Free energy of a sixteen-vertex model on the square lattice

Each edge of the infinite square lattice is empty (0) or carries a bond (1). A vertex has Boltzmann weight 1 with no bond, two bonds at a right angle, three bonds or four bonds; 2 with one bond; and is otherwise forbidden. Bound κ = lim Z^(1/N), where Z sums these weights on a rectangle of N vertices, with the outgoing edges free. The free energy per vertex is −kT ln κ.

Bounds are rounded outwards (lower ones down, upper ones up), and the gaps between them come from the printed numbers.

Let λₙ and μₙ be the growth factors of Z per row on an open strip and on a cylinder, with rows of n vertices. Building Z column by column instead uses a matrix S that is symmetric, because the weights are mirror symmetric. Rayleigh's principle for S, with half of a strip as trial vector, gives κ^(n−m) ≥ λₙ/λₘ for even m < n, and tr Sⁿ gives κⁿ ≤ μₙ for even n (Calkin–Wilf).

Each growth factor is the top eigenvalue of a transfer matrix T, in which a row stands for the n edges that lead to the next. Rows equivalent under spatial symmetry form one class. Entry (i, j) sums the weights of all rows of class j that can follow one of class i. Rows that are forbidden, or that nothing can follow, are left out.

With no vertices a row is one free edge, so λ₀ = 2.
Strip of 1, on 0, 1: T = [5 5; 5 3], so λ₁ = 4 + √26 ≈ 9.0990.
Strip of 2, on 00, 01, 11: T = [13 26 13; 13 20 7; 13 14 5] has the characteristic factor x³ − 38x² − 180x + 312, so λ₂ ≈ 42.100.
Cylinder of 2, joined both ways round, on 00, 01, 11: T = [9 12 7; 6 11 3; 7 6 3] has the characteristic factor x³ − 23x² + 20x + 116, so μ₂ ≈ 21.841.
Strip of 3, on 000, 001, 010, 011, 101, 111: T = [33 66 34 68 33 34; 33 52 34 52 19 18; 34 68 16 32 34 16; 34 52 16 28 18 12; 33 38 34 36 9 10; 34 36 16 24 10 8] maps (50, 40, 39, 32, 32, 26) to (9732, 7796, 7572, 6188, 6196, 5060), so 6188/32 ≤ λ₃ ≤ 7796/40. Numerically, λ₃ ≈ 194.32.
Cylinder of 3, on 000, 001, 011, 111: T = [13 54 51 18; 18 42 36 8; 17 36 21 6; 18 24 18 4] maps (25, 20, 16, 13) to (2455, 1970, 1559, 1270), so 1559/16 ≤ μ₃ ≤ 1970/20. Numerically, μ₃ ≈ 98.089.
Strip of 4, on 0000, 0001, 0010, 0011, 0101, 0110, 0111, 1001, 1011, 1111: T = [85 170 172 172 172 89 178 85 172 89; 85 132 172 132 136 89 136 47 96 47; 86 172 133 133 133 41 82 86 133 41; 86 132 133 121 91 41 72 46 79 31; 86 136 133 91 109 41 64 50 67 23; 89 178 82 82 82 29 58 89 82 29; 89 136 82 72 64 29 48 47 54 19; 85 94 172 92 100 89 94 29 52 25; 86 96 133 79 67 41 54 26 41 17; 89 94 82 62 46 29 38 25 34 13] maps (55, 44, 43, 35, 34, 34, 28, 35, 28, 23) to (49267, 39371, 38561, 31531, 30665, 30599, 25025, 31531, 25071, 20467), so 20467/23 ≤ λ₄ ≤ 30665/34. Numerically, λ₄ ≈ 897.22.
Cylinder of 4, on 0000, 0001, 0011, 0101, 0111, 1111: T = [49 168 180 88 180 47; 42 158 132 69 114 21; 45 132 106 46 72 15; 44 138 92 55 60 11; 45 114 72 30 50 9; 47 84 60 22 36 7] maps (54, 42, 34, 33, 27, 22) to (24620, 19209, 15370, 14977, 12204, 9958), so 12204/27 ≤ μ₄ ≤ 19209/42. Numerically, μ₄ ≈ 454.68.

Each eigenvalue lies between a Rayleigh quotient and the largest ratio (Tv)ᵢ/vᵢ of a positive vector (Collatz–Wielandt), and what follows uses those enclosures unrounded, or the exact values. The table takes the best m, and gives the least gap so far in ln κ over the estimated entropy, Δ ≈ 1.17 per vertex.
n | m | κ ≥ | κ ≤ | gap/Δ | time
1 | 0 | 4.5495 | – | – | <0.01 s
2 | 0 | 4.5880 | 4.6735 | 1.6% | <0.01 s
3 | 2 | 4.6156 | – | 1.1% | <0.01 s
4 | 2 | 4.6164 | 4.6178 | 0.026% | <0.01 s
5 | 4 | 4.61706 | – | 0.014% | <0.01 s
6 | 4 | 4.617080 | 4.617103 | 0.00043% | <0.01 s
7 | 6 | 4.617092 | – | 0.00020% | <0.01 s
8 | 6 | 4.61709258 | 4.61709303 | 8.3×10⁻⁶% | <0.01 s
9 | 8 | 4.61709284 | – | 3.5×10⁻⁶% | <0.01 s
10 | 8 | 4.6170928522 | 4.6170928611 | 1.6×10⁻⁷% | <0.01 s

Parity matters here: λ₂/λ₁ = 4.6268 exceeds κ and μ₃^(1/3) = 4.6118 is below κ. The trial vector may also weight the states 0, 1 along each side of the strip: (5, 4) lifts √(λ₂/λ₀) from 4.588003 to 4.617020, and (5, 4) lifts √(λ₄/λ₂) from 4.61648446 to 4.61709212.

Altogether 1.5297652542 ≤ ln κ ≤ 1.5297652562. With all weights raised to the powers 1 ∓ 0.0001, μ₁₀ gives κ ≤ 4.6169273760 and κ ≤ 4.6172583595. As ln κ is convex in that power, chords to κ ≥ 4.6170928522 bound its slope, the mean log weight per vertex: 0.358405 ≤ ⟨ln w⟩ ≤ 0.358461. So the entropy has 1.171304 ≤ ln κ − ⟨ln w⟩ ≤ 1.171361.